A gap from dropping squares of the density: one C–H σ bond and one lone pair of the methyl anion with its C–H4 bond stretched to 1.30 Å

The methyl anion (CH₃⁻, SMILES [CH3-]), with its C–H4 bond stretched from 1.15 to 1.30 Å. We keep 4 electrons in 5 localized RHF/def2-SVP orbitals, and freeze the other 6. Filled in the mean field: 1 = σ(C–H4), 2 = sp(C). Empty: 3 = σ*(C–H4), 4 = outer sp(C), 5 = outer σ(C–H4). Outer orbitals lie beyond the valence shells.
H = Σ h_pq E_pq + ½ Σ (pq|rs) (E_pq E_rs − δ_qr E_ps), where E_pq = a†_p↑ a_q↑ + a†_p↓ a_q↓. It is defined by these rounded integrals, in millihartree, with h_pq = h_qp and (pq|rs) = (qp|rs) = (rs|pq). Any others are small, and are set to zero.
h11 = −1575, h22 = −1387, h33 = −1068, h44 = −609, h55 = −527, h12 = −131, h13 = −159, h14 = −24, h15 = 259, h23 = −64, h24 = 291, h25 = −13, h34 = 3, h35 = 111, h45 = −25
(11|11) = 590, (11|22) = 376, (11|33) = 558, (11|44) = 360, (11|55) = 488, (22|22) = 579, (22|33) = 440, (22|44) = 525, (22|55) = 330, (33|33) = 589, (33|44) = 421, (33|55) = 457, (44|44) = 508, (44|55) = 317, (55|55) = 430
(12|12) = 21, (13|13) = 146, (14|14) = 9, (15|15) = 100, (23|23) = 36, (24|24) = 124, (25|25) = 12, (34|34) = 19, (35|35) = 43, (45|45) = 11
(11|12) = 23, (11|13) = −25, (11|14) = 13, (11|15) = −150, (11|23) = 39, (11|24) = −71, (11|25) = −12, (11|34) = −2, (11|35) = 19, (11|45) = −4, (22|12) = 23, (22|13) = 103, (22|15) = −52, (22|23) = −1, (22|24) = −151, (22|25) = 23, (22|34) = −10, (22|35) = −9, (22|45) = 4, (33|12) = 19, (33|13) = 24, (33|14) = 8, (33|15) = −132, (33|23) = 27, (33|24) = −114, (33|25) = −10, (33|34) = 1, (33|35) = 6, (33|45) = −2, (44|12) = 23, (44|13) = 92, (44|15) = −50, (44|23) = 4, (44|24) = −143, (44|25) = 19, (44|34) = −10, (44|35) = −13, (44|45) = 6, (55|12) = 18, (55|13) = −29, (55|14) = 11, (55|15) = −115, (55|23) = 29, (55|24) = −47, (55|25) = −8, (55|34) = −3, (55|35) = 21, (55|45) = −2
(12|13) = 13, (12|14) = −1, (12|15) = −15, (12|23) = 22, (12|24) = −11, (12|25) = 3, (12|34) = −14, (12|35) = −9, (12|45) = 9, (13|14) = −2, (13|15) = 6, (13|23) = −5, (13|24) = −57, (13|25) = −1, (13|34) = −5, (13|35) = −44, (13|45) = 10, (14|15) = −6, (14|23) = −7, (14|24) = 3, (14|25) = 3, (14|34) = 7, (14|35) = 6, (14|45) = 2, (15|23) = −18, (15|24) = 28, (15|25) = 6, (15|34) = 8, (15|35) = −20, (15|45) = 3, (23|24) = −5, (23|34) = −16, (23|35) = −9, (23|45) = 8, (24|25) = −4, (24|34) = 1, (24|35) = 17, (24|45) = 5, (25|34) = 1, (25|35) = 2, (25|45) = 4, (34|35) = 2, (34|45) = −5, (35|45) = −4

The aim is a proved window on the lowest singlet level, with a gap that comes from an operator below H whose levels can be written down. The exact low levels and their states were computed first, by diagonalization. No proof relies on them, but they were used to pose the problem, and help to choose where to start, which bounds to try or keep and when to stop. A ket such as |2ud00⟩ is the normalized, spin-adapted configuration with those occupations n1, n2, …, where u and d are single electrons that raise and lower the running spin by ½ (Condon–Shortley phases, creators in orbital order). Numbers are shown rounded, so 0.00 need not be exactly zero, and bounds are rounded outwards. Any number whose inputs aren't all shown comes from unrounded values, and a list of the lowest or largest may stop within a tie.

Setting up
E₁ ≤ E₂ ≤ … are the levels of H on the 50 singlet configurations of 4 electrons.
Measure energies from ⟨22000|H|22000⟩ = 2h11 + 2h22 + (11|11) + (22|22) + 4(11|22) − 2(12|12) = −2·1575 − 2·1387 + 590 + 579 + 4·376 − 2·21 = −3293. The mean field of |22000⟩, F_pq = h_pq + Σ_r n_r [(pq|rr) − ½(pr|rq)], has F11 = −254, F22 = −77, F33 = 746, F44 = 1028, F55 = 997, F12 = −85, F34 = −14, F35 = 125 and F45 = −15, with the rest at most 2 in size.
The lowest diagonal energies:
  |22000⟩ at 0
  ⟨2ud00|H|2ud00⟩ = F33 − F22 − (22|33) + 2(23|23) = 746 + 77 − 440 + 2·36 = 455 (sp(C) → σ*)
  ⟨u2d00|H|u2d00⟩ = F33 − F11 − (11|33) + 2(13|13) = 746 + 254 − 558 + 2·146 = 734 (σ → σ*)
  |2u00d⟩ at 768

A trial state for E₁
Let ψ be the normalized lowest state in a trial space of selected configurations, with the mean μ (an upper bound), the residual r = (H − μ)ψ and the variance σ² = |r|². Select |22000⟩. Then μ = 0.0 and σ² = 64300. Adding a configuration f, with residual r and Δ = H_ff − μ, should lower μ by the second-order gain √(Δ²/4 + r²) − Δ/2 ≈ r²/Δ. Each addition cancels its share of σ², but brings new residuals.
Candidates to add:
  |20200⟩: r = 36, Δ = 1126, gain 1.1, share 2%
  |20020⟩ (sp(C)² → outer sp(C)²): r = 124, Δ = 1445, gain 11, share 24%
  |uudd0⟩ (σ sp(C) → σ* outer sp(C)): r = 86.6, Δ = 1451.5, gain 5.15, share 12%
  |udud0⟩: r = 64, Δ = 1216.5, gain 3.4, share 6%
  |02200⟩ (σ² → σ*²): r = 146, Δ = 1239, gain 17, share 33%
  |02002⟩ (σ² → outer σ(C–H4)²): r = 100, Δ = 1770, gain 5.6, share 16%
Add all but |20200⟩ and |udud0⟩, the best four of these for μ. Then μ = −35.19 and σ² = 9300. If the first level is E and the second is at least β > μ, then ⟨(H − E)(H − β)⟩ ≥ 0 gives Temple's bound E ≥ μ − σ²/(β − μ), whose last term is the loss.

Dropping every square
For any occupations ν, put ρ_pp = n_p − ν_p and, for p < q, ρ_pq = E_pq + E_qp. With a and b running over these pairs, H = c + Σ u_a ρ_a + W, where W = ½ Σ (a|b) ρ_a ρ_b and u_pq = h_pq + Σ_r [ν_r (pq|rr) − ½(pr|rq)]. Any part of W with a positive definite matrix is a sum of squares and can be dropped, as in Onsager's argument.
Take ν from |22000⟩, so that u_pq = F_pq + ½ Σ_r (ν_r − 1)(pr|rq):
  u11 = −254 + ½(590 + 21 − 146 − 9 − 100) = −76
  u22 = −77 + ½(21 + 579 − 36 − 124 − 12) = 137
  u33 = 746 + ½(146 + 36 − 589 − 19 − 43) = 511.5
  u44 = 1028 + ½(9 + 124 − 19 − 508 − 11) = 825.5
  u55 = 997 + ½(100 + 12 − 43 − 11 − 430) = 811
  u12 = −85 + ½(23 + 23 + 5 − 3 − 6) = −64
  u13 = −7, u14 = 2, u15 = 7, u23 = −9, u24 = 0.5, u25 = 11, u34 = −11, u35 = 117, u45 = −23
There W has the mean ½ Σ (pq|pq)⟨ρ_pq²⟩ = 146 + 9 + 100 + 36 + 124 + 12 = 427, so c = −427. The rounded matrix (a|b) is positive definite, by an exact check, once 0.5 is added to each (pq|pq) with p < q. As ρ_pq² ≤ 4, this shows that W ≥ −½·0.5·4·10 = −10. That leaves the one-electron operator −559 + Σ u_pq E_pq. Rotating the orbitals to diagonalize u turns its diagonal into −94.0, 154.4, 471.7, 866.9 and 810.0. The lowest fillings in this sector:
  22000, one singlet: −559 − 2·94.0 + 2·154.4 = −438.2
  21100, one singlet: −438.23 − 154.43 + 471.71 = −120.95
  12100, one singlet: −438.2 + 94.0 + 471.7 = 127.5
So E₁ ≥ −439 and E₂ ≥ −121. With β = −121, which isn't above μ, there's no bound yet.

Keeping the Coulomb terms
For a diagonal bound, keep back C = ½κ Σ (pp|qq) ρ_pp ρ_qq − ½η Σ ρ_pp² from W, and borrow ½ε ρ_pq² for each p < q, with ε large enough that the rest is positive definite given Σ ρ_pp = 0. Since ρ_pq is at most m = 2 − |n_p + n_q − 2| in size, H is at least the diagonal B = c + Σ u_pp ρ_pp + C − Σ |u_pq| m − ½ε Σ m². Scan 21 pairs of κ and η. With β for level 2 of B, these rows have the best pair and some others:
  κ = 0 and η = 0: ε = 0.5, β = −303.5
  κ = 0.5 and η = 0: ε = 59, β = −758
  κ = 0.8 and η = 0: ε = 385.5, β = −4940
  κ = 1 and η = 5: ε = 6583, β = −91693
  κ = 1 and η = 10: ε = 3208.5, β = −44460
  κ = 1 and η = 20: ε = 1522, β = −20869
  κ = 1 and η = 40: ε = 680.5, β = −9128
With κ = 0 and η = 0, an exact check allows ε = 0.5, and B is lowest in this sector for these occupations:
  22000, one singlet: −427 + 0 + 0 − 73 − 6 = −506
  21100, one singlet: −427 + 374.5 + 0 − 246.5 − 4.5 = −303.5
  20200, one singlet: −427 + 749 + 0 − 420 − 6 = −104
So E₁ ≥ −506 and E₂ ≥ −304. With β = −304, which isn't above μ, there's no bound yet.

Giving the squares back to the lowest configurations
On |22000⟩, |2ud00⟩, |20200⟩, |u2d00⟩, |2u00d⟩, |2u0d0⟩ and |ud200⟩, B is −506, −303.5, −104, −91, −18, 108 and 110, whereas H_ff is 0, 455, 1126, 734, 768, 828 and 995. On the rest, B ≥ 182. Of six such sets of lowest configurations that were tried, this one best combines a wide gap with a small matrix.
Let i and j run over a model space, and on the span of the other configurations let H be at least a diagonal matrix with entries b_f > e. Completing the square in their amplitudes folds them into the effective Hamiltonian M_ij = H_ij − Σ_f H_if H_fj/(b_f − e) (Löwdin's partitioning). As H − e has no more negative eigenvalues than M − e, and M falls as e rises, level k is at least the lesser of e and M's k-th eigenvalue.
Fold into |22000⟩, |2ud00⟩, |20200⟩, |u2d00⟩, |2u00d⟩, |2u0d0⟩ and |ud200⟩, with b_f = B_f and e = 110. This e is a round value near the best one, which was found numerically. The largest terms:
  |20u0d⟩: couplings 0, −41, 211, −3, 32, 9, −17; H_ff = 1484, b_f − e = 73
  |u200d⟩: couplings 2.8, −27, 0, 118, 79, 47, 9; H_ff = 963, b_f − e = 88.5
  |uud0d⟩: couplings −29, −38, −31, 3.7, 110, −2.4, −7.3; H_ff = 1468, b_f − e = 251
  |udu0d⟩: couplings 19, 88, 0, −6.4, 123, −13, 175; H_ff = 1302, b_f − e = 251
  |u020d⟩: couplings 0, −35, −157, 0, 5, 0, −51; H_ff = 2073, b_f − e = 816.5
  |02200⟩: couplings 146, −18, 21, 69, 0, 0, −92; H_ff = 1239, b_f − e = 211
  |0u2d0⟩: couplings 0, 2, −1.4, −107, 0, 146, −14; H_ff = 2066, b_f − e = 953
Then:
  M11 = 0 − 146²/211 − 124²/609 − 87²/387 − … = −179
  M22 = 455 − 88²/251 − 41²/73 − 27²/88.5 − … = 368
  M33 = 1126 − 211²/73 − 157²/816.5 − 100²/1844 − … = 467
  M44 = 734 − 118²/88.5 − 69²/211 − 124²/1152 − … = 513
  M23 = 40 + 41·211/73 − 35·157/816.5 − 38·31/251 + … = 146
M's lower triangle:
  |22000⟩: −179
  |2ud00⟩: 3, 368
  |20200⟩: 19, 146, 467
  |u2d00⟩: −63, 100, −25, 513
  |2u00d⟩: 5, 140.5, −86, −98.5, 507
  |2u0d0⟩: −7, 9, −50, −132, −64, 735
  |ud200⟩: 60, 15, −46, 46, −47, 7, 812
Its lowest eigenvalues are −190, 116, 481, 564 and 608. So E₂ ≥ 110. With β = 110, E₁ ≥ −35.19 − 9300/145 = −100.
Keeping squares within bonds was also tried, and gives β = −283 (computed), so it isn't used.

Improving the trial state for E₁
Candidates to add:
  |20200⟩ (sp(C)² → σ*²): r = 0.989·36 − 0.11·21 − 0.080·19 + 0.045·12 = 32.3, Δ = 1161, gain 0.90, share 11%
  |ud200⟩: r = 0.11·92 + 0.989·7.1 + 0.045·3.7 = 17, Δ = 1030, gain 0.28, share 3%
  |udud0⟩: r = 0.989·64 − 0.045·195 − 0.11·29 − 0.080·29 = 49, Δ = 1252, gain 1.9, share 26%
  |uud0d⟩: r = −0.989·29 + 0.052·31 + 0.045·34 − 0.11·1.7 = −26, Δ = 1503, gain 0.45, share 7%
  |udu0d⟩: r = 0.9885·19 + 0.108·17 − 0.045·1.7 = 20.54, Δ = 1337, gain 0.32, share 5%
  |uu0dd⟩ (σ sp(C) → outer sp(C) outer σ(C–H4)): r = 0.989·43.3 + 0.045·116 − 0.080·48 − 0.052·48 = 42, Δ = 1717, gain 1.0, share 19%
  |ud0ud⟩: r = −0.989·31 + 0.080·10 + 0.052·10 − 0.045·5.2 = −29.6, Δ = 1536, gain 0.57, share 9%
  |00220⟩ (σ² sp(C)² → σ*² outer sp(C)²): r = −0.11·124 − 0.080·146 − 0.045·87 = −29, Δ = 2717, gain 0.31, share 9%
Add all but |ud200⟩ and |udu0d⟩, the best six of these for the window. Then μ = −40.4 and σ² = 2070. So E₁ ≥ −40.4 − 2070/150 = −54.2. Choosing by gain gives μ = −40.4, σ² = 2460, E₁ ≥ −56.8. From here, aim for a window of at most 1 on E₁.
The largest |r| are 21 on |udu0d⟩, 20 on |ud200⟩ and 15 on |0u2d0⟩. Totals above each cut:
  above 10: five configurations, gain 0.99, share 70%
  above 5: 14 configurations, gain 1.3, share 94%
  above 3: 20 configurations, gain 1.4, share 98%
  above 1: 34 configurations, gain 1.4, share 99.91%
This step's goal is to bring the window on E₁ below 0.92. Of the cuts on |r| that were tried (20, 10, 5 and 3), take the highest that meets the goal. Add all above 5, and then any whose new residuals are above it, which takes the trial space from 11 to 27 configurations. Then μ = −41.72 and σ² = 117. So E₁ ≥ −41.7196 − 117.4/152 = −42.50.

Result
So E₁ lies in [−42.5, −41.71], a window of 0.79. Diagonalization gives E₁ = −41.801 and E₂ = 356 (computed).
Temple's loss with each β, for the states with σ² = 9300 and 117:
  no squares kept, β = −121: no bound
  Coulomb terms, β = −304: no bound
  folding, β = 110: 64 and 0.77
  the exact E₂, β = 356: 24 and 0.29

A second case: three C–H σ bonds of the methyl anion with the three bonds at C each 24° out of plane

The methyl anion (CH₃⁻, SMILES [CH3-]), with the three bonds at C each 24° out of plane. Bond lengths in Å: C–H2, C–H3, C–H4 1.15. We keep 6 electrons in 6 delocalized RHF/6-31G orbitals, named by their main parts, and freeze the other 4. Filled in the mean field: 1 = σ(C–H2) + σ(C–H3) + σ(C–H4), 2 = σ(C–H2) − σ(C–H4), 3 = σ(C–H2) − σ(C–H3) + σ(C–H4). Empty: 4 = σ*(C–H2) + σ*(C–H3) + σ*(C–H4), 5 = σ*(C–H2) − σ*(C–H3) + σ*(C–H4), 6 = σ*(C–H2) − σ*(C–H4).
Now H has these integrals:
h11 = −2730, h22 = −2251, h33 = −2250, h44 = −1736, h55 = −1716, h66 = −1715, h14 = −381, h15 = 1, h26 = −242, h34 = −1, h35 = −242
(11|11) = 540, (11|22) = 465, (11|33) = 465, (11|44) = 510, (11|55) = 487, (11|66) = 487, (22|22) = 479, (22|33) = 395, (22|44) = 446, (22|55) = 428, (22|66) = 489, (33|33) = 479, (33|44) = 446, (33|55) = 490, (33|66) = 429, (44|44) = 509, (44|55) = 478, (44|66) = 478, (55|55) = 550, (55|66) = 483, (66|66) = 549
(12|12) = 107, (13|13) = 107, (14|14) = 102, (15|15) = 43, (16|16) = 43, (23|23) = 42, (24|24) = 52, (25|25) = 31, (26|26) = 111, (34|34) = 52, (35|35) = 111, (36|36) = 31, (45|45) = 81, (46|46) = 81, (56|56) = 33
(11|14) = 105, (11|26) = 48, (11|35) = 47, (22|13) = 52, (22|14) = 52, (22|15) = −22, (22|26) = 17, (22|34) = −33, (22|35) = 54, (22|45) = 44, (33|13) = −52, (33|14) = 52, (33|15) = 21, (33|26) = 54, (33|34) = 33, (33|35) = 17, (33|45) = −44, (44|14) = 98, (44|26) = 40, (44|35) = 40, (55|13) = −28, (55|14) = 82, (55|15) = 25, (55|26) = 83, (55|34) = 30, (55|35) = 66, (55|45) = −26, (66|13) = 27, (66|14) = 82, (66|15) = −25, (66|26) = 66, (66|34) = −29, (66|35) = 83, (66|45) = 25
(12|16) = −3, (12|23) = 52, (12|24) = −34, (12|25) = −43, (12|36) = −43, (12|46) = 86, (12|56) = 27, (13|15) = −3, (13|26) = −43, (13|34) = −33, (13|35) = 43, (13|45) = 86, (14|26) = 68, (14|35) = 68, (15|26) = 11, (15|34) = 39, (15|35) = −11, (15|45) = −6, (16|23) = −22, (16|24) = 39, (16|25) = 11, (16|36) = 11, (16|46) = −6, (16|56) = −25, (23|24) = −33, (23|25) = −18, (23|36) = −19, (23|46) = 44, (23|56) = 30, (24|25) = 26, (24|36) = 26, (24|46) = −32, (24|56) = −30, (25|36) = 29, (25|46) = −39, (25|56) = −8, (26|34) = 26, (26|35) = 51, (26|45) = −39, (34|35) = −26, (34|45) = −32, (35|45) = 39, (36|46) = −39, (36|56) = −8, (46|56) = 25

The aim is a proved window on the lowest singlet level of one symmetry, with a gap that comes from an operator below H whose levels can be written down. Again the exact levels and states were used to pose the problem, and help to choose the symmetry, where to start, which bounds to try or keep and when to stop.

Setting up
Every term of H conserves the parity of n2 + n6. E₁ ≤ E₂ ≤ … are the levels of H on the 95 singlet configurations of 6 electrons with n2 + n6 even.
Measure energies from ⟨222000|H|222000⟩ = 2h11 + 2h22 + 2h33 + (11|11) + (22|22) + (33|33) + 4(11|22) + 4(11|33) + 4(22|33) − 2(12|12) − 2(13|13) − 2(23|23) = −2·2730 − 2·2251 − 2·2250 + 540 + 479 + 479 + 4·465 + 4·465 + 4·395 − 2·107 − 2·107 − 2·42 = −8176. The mean field of |222000⟩ has F11 = −544, F22 = −201, F33 = −200, F44 = 862, F55 = 909 and F66 = 910, with the rest at most 2 in size.
The lowest diagonal energies:
  |222000⟩ at 0
  ⟨22ud00|H|22ud00⟩ = F44 − F33 − (33|44) + 2(34|34) = 862 + 200 − 446 + 2·52 = 720
  ⟨22u0d0|H|22u0d0⟩ = F55 − F33 − (33|55) + 2(35|35) = 909 + 200 − 490 + 2·111 = 841
  ⟨2u200d|H|2u200d⟩ = F66 − F22 − (22|66) + 2(26|26) = 910 + 201 − 489 + 2·111 = 844
  |u220d0⟩ at 1052

A trial state for E₁
Select |222000⟩. Then μ = 0.0 and σ² = 88300.
Candidates to add:
  |220200⟩: r = 52, Δ = 1432, gain 1.9, share 3%
  |220020⟩: r = 111, Δ = 1509, gain 8.1, share 14%
  |2ud0ud⟩: r = −80, Δ = 1479, gain 4.3, share 7%
  |202002⟩: r = 111, Δ = 1516, gain 8.1, share 14%
  |u2dud0⟩: r = −107, Δ = 1867, gain 6.1, share 13%
  |ud2u0d⟩: r = −107, Δ = 1870, gain 6.1, share 13%
  |022200⟩: r = 102, Δ = 2025, gain 5.1, share 12%
Add all but |220200⟩ and |2ud0ud⟩, the best five of these for μ. Then μ = −36.16 and σ² = 26500.

Dropping every square
Take ν from |222000⟩, so that u_pq = F_pq + ½ Σ_r (ν_r − 1)(pr|rq):
  u11 = −544 + ½(540 + 107 + 107 − 102 − 43 − 43) = −261
  u22 = −201 + ½(107 + 479 + 42 − 52 − 31 − 111) = 16
  u33 = −200 + ½(107 + 42 + 479 − 52 − 111 − 31) = 17
  u44 = 862 + ½(102 + 52 + 52 − 509 − 81 − 81) = 629.5
  u55 = 909 + ½(43 + 31 + 111 − 81 − 550 − 33) = 669.5
  u66 = 910 + ½(43 + 111 + 31 − 81 − 33 − 549) = 671
  u14 = −1 + ½(105 − 34 − 33 − 98 + 6 + 6) = −25
  u15 = −1, u26 = −14.5, u34 = −1, u35 = −17, u45 = 0.5
There W has the mean ½ Σ (pq|pq)⟨ρ_pq²⟩ = 102 + 43 + 43 + 52 + 31 + 111 + 52 + 111 + 31 = 576, so c = −576. The rounded matrix (a|b) is positive definite, by an exact check, once 0.5 is added to each (pq|pq) with p < q. As ρ_pq² ≤ 4, this shows that W ≥ −½·0.5·4·15 = −15. That leaves the one-electron operator −135 + Σ u_pq E_pq. Rotating the orbitals within each symmetry to diagonalize u turns its diagonal into −261.7, 15.7, 16.6, 630.2, 670.0 and 671.3. The lowest fillings in this sector:
  222000, one singlet: −135 − 2·261.7 + 2·15.7 + 2·16.56 = −593.9
  221100, one singlet: −593.9 − 16.6 + 630.2 = 19.7
  221010, one singlet: −593.9 − 16.6 + 670.0 = 59.5
So E₁ ≥ −594 and E₂ ≥ 19. With β = 19, E₁ ≥ −36.16 − 26500/55.2 = −517.

Keeping the Coulomb terms
Scan 21 pairs of κ and η. With β for level 2 of B, these rows have the best pair and some others:
  κ = 0 and η = 0: ε = 0.5, β = −46
  κ = 0.5 and η = 0: ε = 110, β = −1743.5
  κ = 0.8 and η = 0: ε = 618.5, β = −16967
  κ = 1 and η = 5: ε = 3670, β = −108506
  κ = 1 and η = 10: ε = 1723, β = −50111
  κ = 1 and η = 20: ε = 751, β = −20981
  κ = 1 and η = 40: ε = 269.5, β = −6596
With κ = 0 and η = 0, an exact check allows ε = 0.5, and B is lowest in this sector for these occupations:
  222000, one singlet: −576 + 0 + 0 − 117 − 9 = −702
  221100, one singlet: −576 + 612.5 + 0 − 75.5 − 7 = −46
  221010, one singlet: −576 + 652.5 + 0 − 115.5 − 7 = −46
So E₁ ≥ −702 and E₂ ≥ −46. With β = −46, which isn't above μ, there's no bound yet.
Keeping squares within bonds was also tried, but no square gains enough to keep. Treating the lowest few configurations exactly was also tried, and gives β = 489 in the best try (computed), but the simpler bounds above are kept.

Improving the trial state for E₁
The largest |r| are 87 on |2ud0ud⟩, 52 on |2udu0d⟩ and 48 on |202200⟩. Totals above each cut:
  above 50: two configurations, gain 6.8, share 39%
  above 30: eight configurations, gain 13, share 76%
  above 20: 15 configurations, gain 15, share 91%
  above 10: 23 configurations, gain 16, share 98%
Add all above 20, and then any whose new residuals are above it, which takes the trial space from six to 24 configurations. Then μ = −51.9 and σ² = 2560. So E₁ ≥ −51.9 − 2560/70.9 = −88.1. From here, aim for a window of at most 1 on E₁.
The largest |r| are 20 on |u2d002⟩, 20 on |u2d020⟩ and 18 on |0ud2ud⟩. This step's goal is to bring the window on E₁ below 0.92. Of the cuts on |r| that were tried (10, 5 and 3), take the highest that meets the goal. Add all above 3, and then any whose new residuals are above it, which takes the trial space from 24 to 59 configurations. Then μ = −53.061 and σ² = 23.0. So E₁ ≥ −53.0605 − 23.0/72.1 = −53.380.

Result
So E₁ lies in [−53.38, −53.06], a window of 0.32. Diagonalization gives E₁ = −53.0715 and E₂ = 662 (computed).
Temple's loss with each β, for the states with σ² = 26500 and 23.0:
  no squares kept, β = 19: 480 and 0.32
  Coulomb terms, β = −46: no bound and 3.3
  the exact E₂, β = 662: 38 and 0.032